Temple and Schur bounds for Fe₂Ni₂ as a square with coupled diagonals

Sites 1, 3 are Fe³⁺ (s = 5/2); sites 2, 4 are Ni²⁺ (s = 1). H = Σ J Sᵢ·Sⱼ over 6 bonds (model values, cm⁻¹):
J = 40 on 1–3
J = 12 on 1–2, 2–4
J = 10 on 1–4, 2–3, 3–4
Bound E(S), the lowest energy of total spin S, and find the ground state's spin.

Bounds are rounded outwards (lower ones down, upper ones up), and the squared elements w and the terms of Schur's sum are rounded up. Errors and differences come from the printed numbers.

With S(…) summing spins, H is H₀ = 40 S₁·S₃ + 10 S(1,3)·S₄ + 12 S(1,3,4)·S₂ plus V = −2 S₂·S₃. If S(1,3) and S(1,3,4) have spins a and b, H₀ has Kambe's levels ε = 15 a(a+1) − b(b+1) + 6 S(S+1) − 372. Also −2 S₂·S₃ ≥ −2×1×(5/2) = −5.

By Weyl, a sector's nth level is at least its nth ε − 5; ρ is this bound for n = 2. Its first Kambe state has ⟨H⟩ = η ≥ E, where each bond of V adds J × projection factors × the dot product of the groups it joins. V's squared elements w to other states follow from 6j symbols, and only nonzero ones are listed. Temple gives E ≥ η − Σw/(ρ − η) if η < ρ. The Schur complement gives E ≥ L if L < ρ and Σ w/(ε − 5 − L) ≤ η − L.

S = 0, 3 multiplets: (a, b) = (0, 1) at ε = −374, (1, 1) at −344, (2, 1) at −284.
  η = −374 + 0 = −374, and ρ = −349.
  To (1, 1) at −344: w = 2²×35/6 < 23.334
  Temple: E ≥ −374 − 23.334/25 ≥ −374.934.
  Schur: L = −374.901 works, as 23.334/25.901 ≤ 0.9009 ≤ 0.901.

S = 1, 7 multiplets: (a, b) = (0, 1) at ε = −362, (1, 2) at −336, (1, 1) at −332, (1, 0) at −330, …
  η = −362 + 0 = −362, and ρ = −341.
  To (1, 2) at −336: w = 2²×175/72 < 9.723
  To (1, 1) at −332: w = 2²×35/24 < 5.834
  To (1, 0) at −330: w = 2²×35/18 < 7.778
  Temple: E ≥ −362 − 23.335/21 ≥ −363.112.
  Schur: L = −362.947 works, as 9.723/21.947 + 5.834/25.947 + 7.778/27.947 ≤ 0.4431 + 0.2249 + 0.2784 = 0.9464 ≤ 0.947.

Diagonalization certifies −374.73784 ≤ E(0) ≤ −374.73783. Errors from that upper end, relative to η − E ≈ −374 + 374.73783 = 0.73783, with Schur and Ritz keeping the lowest Kambe states exactly:
  Weyl: ≥ −379 (578%)
  Temple: ≥ −374.934 (27%)
  1 state: ≥ −374.901 (22%), ≤ −374 (100%)
  2 states: ≥ −374.73808 (0.034%), ≤ −374.7352 (0.36%)
Second-order perturbation theory, −374 − 23.334/30 ≈ −374.778, is too low by 5.4% of η − E.

For other spins Weyl gives E(2) ≥ −343 from (0, 1), E(3) ≥ −281 from (1, 2), E(4) ≥ −179 from (2, 3), and no less for the rest. So S = 0 is lowest, by between −362.947 + 374.73783 = 11.79083 and −362 + 374.73784 = 12.73784 cm⁻¹.